A sum of squares for the ionic Hubbard model on an infinite sawtooth chain

The operator cᵢσ removes an electron of spin σ, with nᵢσ = c†ᵢσcᵢσ and nᵢ = nᵢ↑ + nᵢ↓. Summing over both spins, over sites 1 and 2 and over the bonds 1–2, 1–3, 2–3, h = −Σ t(c†ᵢσcⱼσ + h.c.) + Σ U nᵢ↑nᵢ↓ + Σ ε nᵢ. The number of particles is free. H is the sum of h over all shifts of the site numbers by multiples of 2. Enclose the ground-state energy per cell, e₀, for
  t = 3 on 1–2, 2 on 1–3 and 1 elsewhere; U = 1; ε = −2 on site 1 and −1 elsewhere

Bounds are rounded outwards (lower ones down, upper ones up). Percentages come from the rounded numbers as printed.

The aim is to write the energy as a constant plus squares A†A, whose means cannot be negative. H is unchanged by complex conjugation, ↑ ↔ ↓ and shifts. Average the ground state over the group that these generate, and write ≃ between operators that then have equal means. Then h ≃ −4n₁↑ − 2n₂↑ − 12c†₁↑c₂↑ − 8c†₁↑c₃↑ − 4c†₂↑c₃↑ + n₁↑n₁↓ + n₂↑n₂↓. Take
  A₁ = 2c₁↑ + 2c₂↑ − 6c₃↑ + 6c₄↑ + 3c₅↑
    A₁†A₁ = 4n₁↑ + 4n₂↑ + 36n₃↑ + 36n₄↑ + 9n₅↑ + (4c†₁↑c₂↑ − 12c†₁↑c₃↑ + 12c†₁↑c₄↑ + 6c†₁↑c₅↑ − 12c†₂↑c₃↑ + 12c†₂↑c₄↑ + 6c†₂↑c₅↑ − 36c†₃↑c₄↑ − 18c†₃↑c₅↑ + 18c†₄↑c₅↑ + h.c.) ≃ 49n₁↑ + 40n₂↑ − 64c†₁↑c₂↑ − 60c†₁↑c₃↑ + 24c†₁↑c₄↑ + 12c†₁↑c₅↑ + 12c†₂↑c₃↑ + 24c†₂↑c₄↑ + 12c†₂↑c₅↑
  A₂ = 2c†₁↑ + 2c†₂↑ + 16c†₃↑ + 13c†₄↑ + 6c†₅↑
    A₂†A₂ = 469 − 4n₁↑ − 4n₂↑ − 256n₃↑ − 169n₄↑ − 36n₅↑ − (4c†₁↑c₂↑ + 32c†₁↑c₃↑ + 26c†₁↑c₄↑ + 12c†₁↑c₅↑ + 32c†₂↑c₃↑ + 26c†₂↑c₄↑ + 12c†₂↑c₅↑ + 208c†₃↑c₄↑ + 96c†₃↑c₅↑ + 78c†₄↑c₅↑ + h.c.) ≃ 469 − 296n₁↑ − 173n₂↑ − 424c†₁↑c₂↑ − 256c†₁↑c₃↑ − 52c†₁↑c₄↑ − 24c†₁↑c₅↑ − 220c†₂↑c₃↑ − 52c†₂↑c₄↑ − 24c†₂↑c₅↑
Let W = 2A₁†A₁ + A₂†A₂, and compare it with the energy term by term:
operator | coefficient in W | in 48h
c†₁↑c₂↑ | 2·(−64) − 424 = −552 | −576
c†₁↑c₃↑ | 2·(−60) − 256 = −376 | −384
c†₂↑c₃↑ | 2·12 − 220 = −196 | −192
n₁↑n₁↓ | 0 | 48
n₂↑n₂↓ | 0 | 48
n₁↑ | 2·49 − 296 = −198 | −192
n₂↑ | 2·40 − 173 = −93 | −96
c†₁↑c₄↑ | 2·24 − 52 = −4 | 0
c†₁↑c₅↑ | 2·12 − 24 = 0 | 0
c†₂↑c₄↑ | 2·24 − 52 = −4 | 0
c†₂↑c₅↑ | 2·12 − 24 = 0 | 0
1 | 469 | 0
So 48h ≃ W − 469 + 6n₁↑ − 3n₂↑ − 24c†₁↑c₂↑ − 8c†₁↑c₃↑ + 4c†₁↑c₄↑ + 4c†₂↑c₃↑ + 4c†₂↑c₄↑ + 48n₁↑n₁↓ + 48n₂↑n₂↓. As ⟨W⟩ ≥ 0 and products of n's have means in [0, 1] and the other terms in [−½, ½], e₀ ≥ (−469 − 3 − 12 − 4 − 2 − 2 − 2)/48 = −247/24 ≥ −10.2917.

For an upper bound, take the state (unnormalized; a ket lists its sites' occupations 0, ↑, ↓ or 2, and its own creation operators stand in the order of those sites, ↑ before ↓), repeated every two sites:
  4|20⟩ + 4|↑↓⟩ − 4|↓↑⟩ + 3|02⟩ on sites 1 and 2, with ⟨c†₁↑c₂↑⟩ = ⟨c†₁↓c₂↓⟩ = 28/57, ⟨n₁↑n₁↓⟩ = 16/57, ⟨n₂↑n₂↓⟩ = 3/19, ⟨n₁↑⟩ = ⟨n₁↓⟩ = 32/57, ⟨n₂↑⟩ = ⟨n₂↓⟩ = 25/57
The blocks are created one after another. Between two of them, hopping has mean 0, and densities are independent. This gives −12·(28/57) = −112/19 from the hopping, 16/57 + 3/19 = 25/57 from the interaction and −4·(32/57) − 2·(25/57) = −178/57 from the site terms. So ⟨h⟩ = −163/19 ≤ −8.5789.

Hence −10.2917 ≤ e₀ ≤ −8.5789, a gap of 29% of the energy that the trial state gains by hopping (5.895). A ring of 6 sites gives −9.250 (uncertified).